A sum of squares for a compass model on an infinite decorated chain of four sites per cell

Each site has a spin ½ with Pauli matrices X, Y, Z, and a string is a product of these. H is the sum of h over all shifts of the site numbers by multiples of 4. Enclose the ground-state energy per cell, e₀, for
  (a) h = Z₁Z₂ + X₂X₃ + Y₃Y₄ + Z₃Z₇ + X₄X₅ + Z₄Z₈
  (b) h = −2X₁X₂ − 3Z₂Z₃ − 2Y₃Y₄ − 3X₃X₇ − 2Z₄Z₅ − 2X₄X₈

Bounds are rounded outwards (lower ones down, upper ones up). Unless stated otherwise, percentages come from the rounded numbers as printed.

(a) Giving each term its own lowest eigenvalue, e₀ ≥ −6. The aim is to write the energy as a constant plus squares A†A, whose means cannot be negative. H is unchanged by shifts. Average the ground state over them, and write ≃ between operators that then have equal means. In A†A, two strings with real coefficients leave a cross term only if they commute, and a relative factor i reverses that. Take
  A₁ = 10 + 2Y₃Y₄ + 4Z₃Z₇ + 3X₄X₅ + 4Z₄Z₈ + 2X₆X₇ + 2Y₇Y₈ − iZ₅Y₆X₇
    A₁†A₁ = 154 + 40Y₃Y₄ + 80Z₃Z₇ + 60X₄X₅ + 80Z₄Z₈ + 40X₆X₇ + 40Y₇Y₈ + 8Y₃Y₄X₆X₇ + 8Y₃Y₄Y₇Y₈ + 24Z₃X₄X₅Z₇ + 32Z₃Z₄Z₇Z₈ + 8Z₃Z₅Y₆Y₇ + 12X₄X₅X₆X₇ + 12X₄X₅Y₇Y₈ − 6X₄Y₅Y₆X₇ + 16Z₄X₆X₇Z₈ + 4Z₅Z₆ − 4Z₅Y₆Z₇Y₈ ≃ 154 + 80Y₃Y₄ + 80Z₃Z₇ + 60X₄X₅ + 80Z₄Z₈ + 40X₂X₃ + 8Y₃Y₄X₆X₇ + 8Y₃Y₄Y₇Y₈ + 24Z₃X₄X₅Z₇ + 32Z₃Z₄Z₇Z₈ + 8Z₃Z₅Y₆Y₇ + 12X₄X₅X₆X₇ + 12X₄X₅Y₇Y₈ − 6X₄Y₅Y₆X₇ + 16Z₄X₆X₇Z₈ + 4Z₁Z₂ − 4Z₁Y₂Z₃Y₄
  A₂ = 2Y₃Y₄ − 4Z₃Z₇ + 3X₄X₅ + 4Z₄Z₈ − 2X₆X₇ − 2Y₇Y₈ − iZ₅Y₆X₇
    A₂†A₂ = 54 − 8Y₃Y₄X₆X₇ − 8Y₃Y₄Y₇Y₈ − 24Z₃X₄X₅Z₇ − 32Z₃Z₄Z₇Z₈ − 8Z₃Z₅Y₆Y₇ − 12X₄X₅X₆X₇ − 12X₄X₅Y₇Y₈ − 6X₄Y₅Y₆X₇ − 16Z₄X₆X₇Z₈ − 4Z₅Z₆ + 4Z₅Y₆Z₇Y₈ ≃ 54 − 8Y₃Y₄X₆X₇ − 8Y₃Y₄Y₇Y₈ − 24Z₃X₄X₅Z₇ − 32Z₃Z₄Z₇Z₈ − 8Z₃Z₅Y₆Y₇ − 12X₄X₅X₆X₇ − 12X₄X₅Y₇Y₈ − 6X₄Y₅Y₆X₇ − 16Z₄X₆X₇Z₈ − 4Z₁Z₂ + 4Z₁Y₂Z₃Y₄
  A₃ = 10Z₅ + 12Z₆ + 3iX₄Y₅ + 5iY₆X₇
    A₃†A₃ = 278 + 240Z₅Z₆ + 60X₄X₅ + 120X₆X₇ + 30X₄Y₅Y₆X₇ ≃ 278 + 240Z₁Z₂ + 60X₄X₅ + 120X₂X₃ + 30X₄Y₅Y₆X₇
Let W = 3A₁†A₁ + 3A₂†A₂ + A₃†A₃, and compare it with the energy term by term:
operator | coefficient in W | in 240h
Z₁Z₂ | 3·4 + 3·(−4) + 240 = 240 | 240
X₂X₃ | 3·40 + 120 = 240 | 240
Y₃Y₄ | 3·80 = 240 | 240
Z₃Z₇ | 3·80 = 240 | 240
X₄X₅ | 3·60 + 60 = 240 | 240
Z₄Z₈ | 3·80 = 240 | 240
Y₃Y₄X₆X₇ | 3·8 + 3·(−8) = 0 | 0
Y₃Y₄Y₇Y₈ | 3·8 + 3·(−8) = 0 | 0
Z₃X₄X₅Z₇ | 3·24 + 3·(−24) = 0 | 0
Z₃Z₄Z₇Z₈ | 3·32 + 3·(−32) = 0 | 0
Z₃Z₅Y₆Y₇ | 3·8 + 3·(−8) = 0 | 0
X₄X₅X₆X₇ | 3·12 + 3·(−12) = 0 | 0
X₄X₅Y₇Y₈ | 3·12 + 3·(−12) = 0 | 0
X₄Y₅Y₆X₇ | 3·(−6) + 3·(−6) + 30 = −6 | 0
Z₄X₆X₇Z₈ | 3·16 + 3·(−16) = 0 | 0
Z₁Y₂Z₃Y₄ | 3·(−4) + 3·4 = 0 | 0
1 | 3·154 + 3·54 + 278 = 902 | 0
So 240h ≃ W − 902 + 6X₄Y₅Y₆X₇. As ⟨W⟩ ≥ 0 and no string's mean exceeds 1 in size, e₀ ≥ (−902 − 6)/240 = −227/60 ≥ −3.7834.

For an upper bound, start from the uniform mixture with Z₁Z₂ = Z₃Z₇ = Z₄Z₈ = −1, repeated every four sites. With c = cos θ and s = sin θ, U = exp(iθG/2) has U†PU = cP + i·sPG if P anticommutes with G. Apply U, with all its repeats, in turn for
  G = X₄Y₅Z₆, c₁ = 24/25, s₁ = −7/25
  G = Z₁Y₂X₃, c₂ = 24/25, s₂ = −7/25
Only products of the fixed strings have nonzero means in the starting state, so ⟨Z₁Z₂⟩ = −c₁c₂ = −576/625, ⟨X₂X₃⟩ = c₁s₂ = −168/625, ⟨Y₃Y₄⟩ = 0, ⟨Z₃Z₇⟩ = −c₂² = −576/625, ⟨X₄X₅⟩ = s₁c₂ = −168/625, ⟨Z₄Z₈⟩ = −c₁² = −576/625. This gives ⟨h⟩ = −576/625 − 168/625 − 576/625 − 168/625 − 576/625 = −3.3024.

Hence −3.7834 ≤ e₀ ≤ −3.3024, a gap of 15% of the trial energy's depth below the spectrum's mean (at 0). A ring of 12 sites, which the trial state does not fit, gives −2.925 (uncertified).

(b) Term by term, e₀ ≥ −14. Average as before. Take
  A₁ = 2 − 4Z₂Z₃ + 3iX₁Y₂Z₃ + iX₃Z₆Y₇ − iX₃Z₇Y₈
    A₁†A₁ = 31 − 16Z₂Z₃ − 24X₁X₂ + 8Z₂Y₃Z₆Y₇ − 8Z₂Y₃Z₇Y₈
  A₂ = 3Z₄Z₅ − 2X₅X₆ − 3iZ₄Y₅X₆ + iX₄Y₇Z₈ − iX₄Y₈Z₉
    A₂†A₂ = 24 − 18X₅X₆ − 6Y₄Z₅Y₇Z₈ + 6Y₄Z₅Y₈Z₉ − 12Z₄Z₅ ≃ 24 − 18X₁X₂ − 6Y₄Z₅Y₇Z₈ + 6Y₄Z₅Y₈Z₉ − 12Z₄Z₅
  A₃ = 5X₃ − 6X₇ + 2iZ₂Y₃ − 2iZ₆Y₇ + 2iZ₇Y₈
    A₃†A₃ = 73 − 60X₃X₇ − 20Z₂Z₃ − 24Z₆Z₇ − 24Y₇Y₈ − 8Z₂Y₃Z₆Y₇ + 8Z₂Y₃Z₇Y₈ ≃ 73 − 60X₃X₇ − 44Z₂Z₃ − 24Y₃Y₄ − 8Z₂Y₃Z₆Y₇ + 8Z₂Y₃Z₇Y₈
  A₄ = 5X₄ − 6X₈ + 2iY₄Z₅ + 2iY₇Z₈ − 2iY₈Z₉
    A₄†A₄ = 73 − 60X₄X₈ − 20Z₄Z₅ − 24Y₇Y₈ − 24Z₈Z₉ + 8Y₄Z₅Y₇Z₈ − 8Y₄Z₅Y₈Z₉ ≃ 73 − 60X₄X₈ − 44Z₄Z₅ − 24Y₃Y₄ + 8Y₄Z₅Y₇Z₈ − 8Y₄Z₅Y₈Z₉
Let W = 9A₁†A₁ + 8A₂†A₂ + 9A₃†A₃ + 6A₄†A₄:
operator | in W | in 180h
X₁X₂ | 9·(−24) + 8·(−18) = −360 | −360
Z₂Z₃ | 9·(−16) + 9·(−44) = −540 | −540
Y₃Y₄ | 9·(−24) + 6·(−24) = −360 | −360
X₃X₇ | 9·(−60) = −540 | −540
Z₄Z₅ | 8·(−12) + 6·(−44) = −360 | −360
X₄X₈ | 6·(−60) = −360 | −360
Z₂Y₃Z₆Y₇ | 9·8 + 9·(−8) = 0 | 0
Z₂Y₃Z₇Y₈ | 9·(−8) + 9·8 = 0 | 0
Y₄Z₅Y₇Z₈ | 8·(−6) + 6·8 = 0 | 0
Y₄Z₅Y₈Z₉ | 8·6 + 6·(−8) = 0 | 0
1 | 9·31 + 8·24 + 9·73 + 6·73 = 1566 | 0
So 180h ≃ W − 1566. As ⟨W⟩ ≥ 0, e₀ ≥ −87/10 = −8.7.

For an upper bound, take these blocks side by side (unnormalized, with Z = 1 on ↑), repeated every four sites:
  3|↑↑⟩ + 2|↑↓⟩ − 2|↓↑⟩ − 3|↓↓⟩ on sites 2 and 3, with ⟨X₂⟩ = −12/13, ⟨X₃⟩ = 12/13, ⟨Y₃⟩ = 0, ⟨Z₂Z₃⟩ = 5/13
  3|↑↑⟩ − 2|↑↓⟩ + 2|↓↑⟩ − 3|↓↓⟩ on sites 4 and 5, with ⟨X₄⟩ = 12/13, ⟨Y₄⟩ = 0, ⟨X₅⟩ = −12/13, ⟨Z₄Z₅⟩ = 5/13
A term's mean is the product of its parts' means in the blocks. This gives ⟨h⟩ = −2·(−12/13)·(−12/13) − 3·(5/13) − 3·(12/13)·(12/13) − 2·(5/13) − 2·(12/13)·(12/13) = −1333/169 ≤ −7.8875.

Hence −8.7 ≤ e₀ ≤ −7.8875, a gap of 10% of the trial energy's depth below the spectrum's mean (at 0). A ring of 12 sites gives −8.158 (uncertified). Of the unrounded lower bound's slack in that ring, in shares rounded to add up, the squares in turn hold 32%, 32%, 21%, 15%.